H in a trap and in an electric field of 8: a lower bound from the local energy, built term by term

An electron moves at distance r from a nucleus of charge 1 fixed at the origin. A harmonic trap of frequency 4 is centred on the origin. An electric field of 8 is parallel to z. E is the ground-state energy. In atomic units
  H = −∇²/2 + V, with V = −1/r + 8z + 8r².
A large variational calculation gives E ≈ 2.14276 (computed). The task is to prove a lower bound without a basis set.

The configurations are |z| ≤ r. The lowest state is unique and has no nodes, so it is a function of r and z. With Δ = ∇²,
  |∇r|² = 1, |∇z|² = 1, ∇r·∇z = z/r, Δr = 2/r, Δz = 0.

The local energy of φ = exp(−S) is
  W = Hφ/φ = V + ΔS/2 − |∇S|²/2.
For any state ψ of this form, integration by parts gives ⟨ψ|H − W|ψ⟩ = ∫|∇ψ − ψ∇φ/φ|²/2 ≥ 0, so E ≥ inf W (Barta's inequality). Here S must be finite inside the region. It may have cusps, but no kink across a surface, which would add a delta function to W. W is concave in the coefficients of S, so optimizing them is a convex problem with one constraint for each configuration, and only a few constraints are active. Adding a multiple of f to S changes W at the rate Δf/2 − ∇S·∇f. It can raise the best bound by at most its coefficient times the sum of these rates, weighted by the active constraints' Lagrange multipliers. Limits are for ε → 0⁺. Where W diverges, the constraint is that its leading coefficient is not negative, and the rates are those of that coefficient. The rates use the printed coefficients. Multipliers and optimized values are only computed. The multipliers add up to 1, apart from those where W diverges, and negligible ones are left out. “Proved” means that W ≥ the bound, with its denominators cleared, was verified rigorously for all configurations by Bernstein subdivision. Proved bounds are rounded down, and the gaps and their percentages come from the bounds and E as printed.

Start with S = αr + βz, for which
  W = (α − 1)/r − α²/2 − β²/2 − αβz/r + 8z + 8r².
With β = 1.5 and α = 2.6, E ≥ −0.1 is proved, which leaves a gap of 2.2 to the computed E.
At the optimum, the active constraints are:
  (1) r = 0.7, z = −0.7 (along −z): W = −α²/2 + αβ − β²/2 + 10α/7 − 544/175, multiplier 0.79
  (2) r = 0.34, z = 0.34 (along +z): W = −α²/2 − αβ − β²/2 + 50α/17 + 7476/10625, multiplier 0.21
Constraint (1) lies on r = ℓ, z = −ℓ for some ℓ, where
  W = (α − 1)/ℓ − (α − β)²/2 − 8ℓ + 8ℓ².

Each new term comes from a scan of simple ones, with constants sized from the variational wave function. Every candidate in turn is added, with all the coefficients roughly optimized, and one is picked by how much of the gap it closes, with a penalty for a long Δf. The other candidates shown are sampled afterwards, favouring those that gain, but leaving out any that beat it or nearly tie. Pairs of the candidates shown are tried too, though some may be skipped. A pair is kept only if it looks clearly better than those tried that include the term picked and have no tiny coefficient. The search also tries dropping a term that it added earlier, or changing any constant in it. These tries are reported only when they are adopted.

Round 1. About 50 candidates are tried for a term γf, including these:
  f = ln(1 + z²), Δf = 2/(1 + z²) − 4z²/(1 + z²)².
  f = ln(2 + r), Δf = 2/(r(2 + r)) − 1/(2 + r)².
  f = z/(2 + r²), Δf = 8r²z/(2 + r²)³ − 10z/(2 + r²)².
  f = 1/(1 + r + z), Δf = −2/(r(1 + r + z)²) + 4/(1 + r + z)³ + 4z/(r(1 + r + z)³).
  f = z³/(0.5 + r)³, Δf = 6z/(0.5 + r)³ − 24z³/(r(0.5 + r)⁴) + 12z³/(0.5 + r)⁵.
  f = ln(0.2 + r), Δf = 2/(r(0.2 + r)) − 1/(0.2 + r)².
With all the coefficients optimized again:
  f | rates at (1), (2) | weighted sum | best γ | bound
  ln(1 + z²) | −0.80, −1.8 | −1.0 | −0.29 | 0.28
  ln(2 + r) | 0.053, −0.59 | −0.082 | −16 | 1.26
  z/(2 + r²) | 0.74, −2.1 | 0.14 | 2.8 | 0.22
  1/(1 + r + z) | −1.4, 2.7 | −0.54 | −0.50 | 0.19
  z³/(0.5 + r)³ | 1.2, −1.9 | 0.55 | 0.37 | 0.15
  ln(0.2 + r) | −0.25, −3.9 | −1.0 | −0.46 | 0.43
Keep ln(2 + r), so that S = αr + βz + γ ln(2 + r).
With γ = −16, β = 1.65 and α = 9, E ≥ 1.25 is proved, which leaves a gap of 0.89.
At the optimum, the active constraints are:
  (1) r = 0.82, z = −0.82 (along −z): multiplier 0.7
  (2) r = 0.36, z = 0.36 (along +z): multiplier 0.3
  (3) r = ε, z = ε (at the origin, along +z): εW → α + γ/2 − 1, multiplier 0.65
Constraint (2) lies on r = ℓ, z = ℓ for some ℓ, where
  W = (α − 1)/ℓ + 8ℓ + 8ℓ² + γ/(ℓ(2 + ℓ)) − γ/(2(2 + ℓ)²) − (α + β + γ/(2 + ℓ))²/2.

Round 2. About 50 candidates are tried for a term δf, including these:
  f = ln(0.3 + r − z), Δf = 60/(r(3 + 10r − 10z)²).
  f = ln(2 + r²), Δf = 6/(2 + r²) − 4r²/(2 + r²)².
  f = z/(0.2 + r²), Δf = 8r²z/(0.2 + r²)³ − 10z/(0.2 + r²)².
  f = ln(0.3 + r + z), Δf = 60/(r(3 + 10r + 10z)²).
  f = z²/(0.5 + r²), Δf = 2/(0.5 + r²) − 14z²/(0.5 + r²)² + 8r²z²/(0.5 + r²)³.
  f = z²/r, Δf = 2/r − 4z²/r³.
With all the coefficients optimized again:
  f | rates at (1), (2), (3) | weighted sum | best δ | bound
  ln(0.3 + r − z) | −1.6, 9.3, 3.3 | 3.8 | 0.30 | 1.66
  ln(2 + r²) | −0.094, 0.043, 0 | −0.053 | −6.5 | 1.54
  z/(0.2 + r²) | 1.0, −14, 0 | −3.5 | −0.066 | 1.34
  ln(0.3 + r + z) | 4.1, −6.8, 3.3 | 3.0 | 0.056 | 1.37
  z²/(0.5 + r²) | −2.4, −3.9, 0 | −2.9 | −0.10 | 1.53
  z²/r | −2.9, −6.6, −1 | −4.7 | −0.070 | 1.48
Keep ln(0.3 + r − z), so that S = αr + βz + γ ln(2 + r) + δ ln(0.3 + r − z).
With δ = 0.3, γ = −21, β = 1.97 and α = 10.67, E ≥ 1.65 is proved, which leaves a gap of 0.49.
At the optimum, the active constraints are:
  (1) r = 0.78, z = −0.78 (along −z): multiplier 0.52
  (2) r = 0.61, z = 0.01 (at 89° to +z): multiplier 0.44
  (3) r = 0.064, z = −0.064 (along −z): multiplier 0.04

Round 3. Try other constants in the term ln(2 + r), written as ln(k + r):
  k = 0.3: 0.78
  k = 1: 1.40
  k = 5: 1.87
Keep k = 5, so that S = αr + βz + γ ln(5 + r) + δ ln(0.3 + r − z).
With δ = 0.26, γ = −107, β = 1.93 and α = 21.73, E ≥ 1.86 is proved, which leaves a gap of 0.28.
At the optimum, the active constraints are:
  (1) r = 0.82, z = −0.82 (along −z): multiplier 0.47
  (2) r = 0.6, z = 0 (at 90° to +z): multiplier 0.47
  (3) r = 0.08, z = −0.08 (along −z): multiplier 0.06

Round 4. About 45 candidates are tried for a term ηf, including these:
  f = ln(1 + r − z), Δf = 2/(r(1 + r − z)²).
  f = z²/(0.5 + r), Δf = 2/(0.5 + r) − 6z²/(r(0.5 + r)²) + 2z²/(0.5 + r)³.
  f = z²/r.
  f = z³/(0.5 + r)³.
  f = z², Δf = 2.
  f = z/(0.2 + r²).
  f = ln(2 + r²).
With all the coefficients optimized again:
  f | rates at (1), (2), (3) | weighted sum | best η | bound
  ln(1 + r − z) | −1.1, −0.14, 9.5 | −0.013 | no gain (meaning under about 1% of what is left to gain)
  z²/(0.5 + r) | −1.8, 0.91, 1.1 | −0.35 | −0.028 | 1.875
  z²/r | −2.9, 1.7, −12 | −1.3 | −0.017 | 1.884
  z³/(0.5 + r)³ | 1.3, 0, −0.61 | 0.57 | 0.030 | 1.883
  z² | −1.8, 1, 1.0 | −0.32 | −0.018 | 1.873
  z/(0.2 + r²) | 1.0, −2.9, 8.6 | −0.38 | −0.022 | 1.874
  ln(2 + r²) | −0.099, −0.34, 1.5 | −0.12 | −1.9 | 2.014
Keep ln(2 + r²), so that S = αr + βz + γ ln(5 + r) + δ ln(0.3 + r − z) + η ln(2 + r²).
With η = −1.9, δ = 0.24, γ = −150, β = 1.888 and α = 30.392, E ≥ 2.008 is proved, which leaves a gap of 0.13.
At the optimum, the active constraints are:
  (1) r = 0.414, z = −0.02 (at 93° to +z): multiplier 0.62
  (2) r = 1.05, z = −1.05 (along −z): multiplier 0.34
  (3) r = 0.1, z = −0.1 (along −z): multiplier 0.04

Round 5. Try other constants in the term ln(0.3 + r − z), written as ln(k + r − z):
  k = 0.05: 1.806
  k = 0.1: 1.887
  k = 1: 2.040
  k = 2: 2.021
Keep k = 1, so that S = αr + βz + γ ln(5 + r) + δ ln(1 + r − z) + η ln(2 + r²).
With η = −2.6, δ = 0.6, γ = −161, β = 1.994 and α = 32.6, E ≥ 2.037 is proved, which leaves a gap of 0.11.
At the optimum, the active constraints are:
  (1) r = 0.552, z = −0.218 (at 113° to +z): multiplier 0.81
  (2) r = 0.72, z = −0.72 (along −z): multiplier 0.11
  (3) r = 1.4, z = −1.4 (along −z): multiplier 0.08
  (4) r = ε, z = ε (at the origin, along +z): εW → α + γ/5 + δ − 1, multiplier 0.46

Round 6. About 40 candidates are tried for a term ζf, including these:
  f = 1/(0.3 + r − z), Δf = −2/(r(0.3 + r − z)²) + 4/(0.3 + r − z)³ − 4z/(r(0.3 + r − z)³).
  f = z/(0.5 + r)², Δf = 6z/(0.5 + r)⁴ − 8z/(r(0.5 + r)³).
  f = ln(0.2 + r²), Δf = 6/(0.2 + r²) − 4r²/(0.2 + r²)².
  f = z².
With all the coefficients optimized again:
  f | rates at (1), (2), (3), (4) | weighted sum | best ζ | bound
  1/(0.3 + r − z) | 2.0, 1.3, 0.88, −11 | −3.2 | −0.015 | 2.067
  z/(0.5 + r)² | −0.48, 1.1, −0.25, 0 | −0.29 | −0.057 | 2.054
  ln(0.2 + r²) | −0.91, −0.77, −4.5, 0 | −1.2 | −0.061 | 2.103
  z² | 1.26, −1.11, −10.0, 0 | 0.099 | 0.045 | 2.042
Keep ln(0.2 + r²), so that S = αr + βz + γ ln(5 + r) + δ ln(1 + r − z) + η ln(2 + r²) + ζ ln(0.2 + r²).
With ζ = −0.06, η = −2, δ = 0.66, γ = −153.5, β = 2.041 and α = 31.04, E ≥ 2.102 is proved, which leaves a gap of 0.041.
At the optimum, the active constraints are:
  (1) r = 0.373, z = −0.109 (at 107° to +z): multiplier 0.53
  (2) r = 0.98, z = −0.74 (at 139° to +z): multiplier 0.39
  (3) r = 0.61, z = −0.35 (at 125° to +z): multiplier 0.08
  (4) r = ε, z = ε (at the origin, along +z): εW → α + γ/5 + δ − 1, multiplier 0.17

Round 7. About 40 candidates are tried for a term κf, including these:
  f = z/(0.5 + r), Δf = 2z/(0.5 + r)³ − 4z/(r(0.5 + r)²).
  f = z²/r.
  f = z/(2 + r)², Δf = 6z/(2 + r)⁴ − 8z/(r(2 + r)³).
  f = z²/(0.2 + r²), Δf = 2/(0.2 + r²) − 14z²/(0.2 + r²)² + 8r²z²/(0.2 + r²)³.
  f = ln(1 + z²).
With all the coefficients optimized again:
  f | rates at (1), (2), (3), (4) | weighted sum | best κ | bound
  z/(0.5 + r) | −0.76, 0.43, 0.083, 0 | −0.23 | −0.13 | 2.128
  z²/r | 2.9, −0.59, 1.3, −1 | 1.2 | 0.016 | 2.118
  z/(2 + r)² | −0.12, 0.081, 0.023, 0 | −0.030 | −0.60 | 2.118
  z²/(0.2 + r²) | 3.2, −0.12, 1.0, 0 | 1.7 | 0.0095 | 2.115
  ln(1 + z²) | 1.2, −1.1, 0.74, 0 | 0.27 | 0.038 | 2.112
Keep z/(0.5 + r), so that S = αr + βz + γ ln(5 + r) + δ ln(1 + r − z) + η ln(2 + r²) + ζ ln(0.2 + r²) + κz/(0.5 + r).
With κ = −0.127, ζ = −0.071, η = −2.04, δ = 0.413, γ = −151.33, β = 2.044 and α = 30.8535, E ≥ 2.1272 is proved, which leaves a gap of 0.016.
At the optimum, the active constraints are:
  (1) r = 0.36, z = 0 (at 90° to +z): multiplier 0.35
  (2) r = 0.7, z = −0.7 (along −z): multiplier 0.31
  (3) r = 1.05, z = −0.15 (at 98° to +z): multiplier 0.15
  (4) r = 0.97, z = −0.97 (along −z): multiplier 0.13
  (5) r = 0.26, z = −0.26 (along −z): multiplier 0.06
  (6) r = ε, z = ε (at the origin, along +z): εW → α + γ/5 + δ − 1, multiplier 0.14

Round 8. About 35 candidates are tried for a term νf, including these:
  f = 1/(0.3 + r + z), Δf = −2/(r(0.3 + r + z)²) + 4/(0.3 + r + z)³ + 4z/(r(0.3 + r + z)³).
  f = z³/r, Δf = 6z/r − 6z³/r³.
  f = z²/(0.2 + r), Δf = 2/(0.2 + r) − 6z²/(r(0.2 + r)²) + 2z²/(0.2 + r)³.
  f = ln(0.2 + r² − z²), Δf = 20/(1 + 5r² − 5z²)².
  f = z³/(0.5 + r)³.
  f = z/(0.5 + r)².
With all the coefficients optimized again:
  f | rates at (1), (2), (3), (4), (5), (6) | weighted sum | best ν | bound
  1/(0.3 + r + z) | 9.0, −16, 4.1, −11, −43, −11 | −6.7 | −0.0010 | 2.1310
  z³/r | 0, 1.9, −0.51, 4.5, 0.022, 0 | 1.1 | 0.0058 | 2.1304
  z²/(0.2 + r) | 1.8, −2.1, 1.1, −2.9, −0.85, 0 | −0.28 | −0.0092 | 2.1292
  ln(0.2 + r² − z²) | −0.86, 10, −7.0, 10, 10, 0 | 3.6 | 0.00075 | 2.1292
  z³/(0.5 + r)³ | 0, 1.3, −0.14, 1.4, 0.25, 0 | 0.58 | 0.013 | 2.1318
  z/(0.5 + r)² | −2.15, 1.14, −0.738, 0.295, 6.80, 0 | −0.063 | no gain
Keep z³/(0.5 + r)³, so that S = αr + βz + γ ln(5 + r) + δ ln(1 + r − z) + η ln(2 + r²) + ζ ln(0.2 + r²) + κz/(0.5 + r) + νz³/(0.5 + r)³.
With ν = 0.013, κ = −0.147, ζ = −0.07, η = −2.07, δ = 0.36, γ = −150.96, β = 2.0319 and α = 30.832, E ≥ 2.1315 is proved, which leaves a gap of 0.011.

In all, S = 30.832r + 2.0319z − 150.96 ln(5 + r) + 0.36 ln(1 + r − z) − 2.07 ln(2 + r²) − 0.07 ln(0.2 + r²) − 0.147z/(0.5 + r) + 0.013z³/(0.5 + r)³
gives E ≥ 2.1315. The gap is 0.50% of the first one. Optimized, all the terms give 2.1318, and leaving out one that was added earlier would give:
  without ln(5 + r): 1.69
  without ln(1 + r − z): 1.989
  without ln(2 + r²): 2.014
  without ln(0.2 + r²): 2.053
  without z/(0.5 + r): 2.106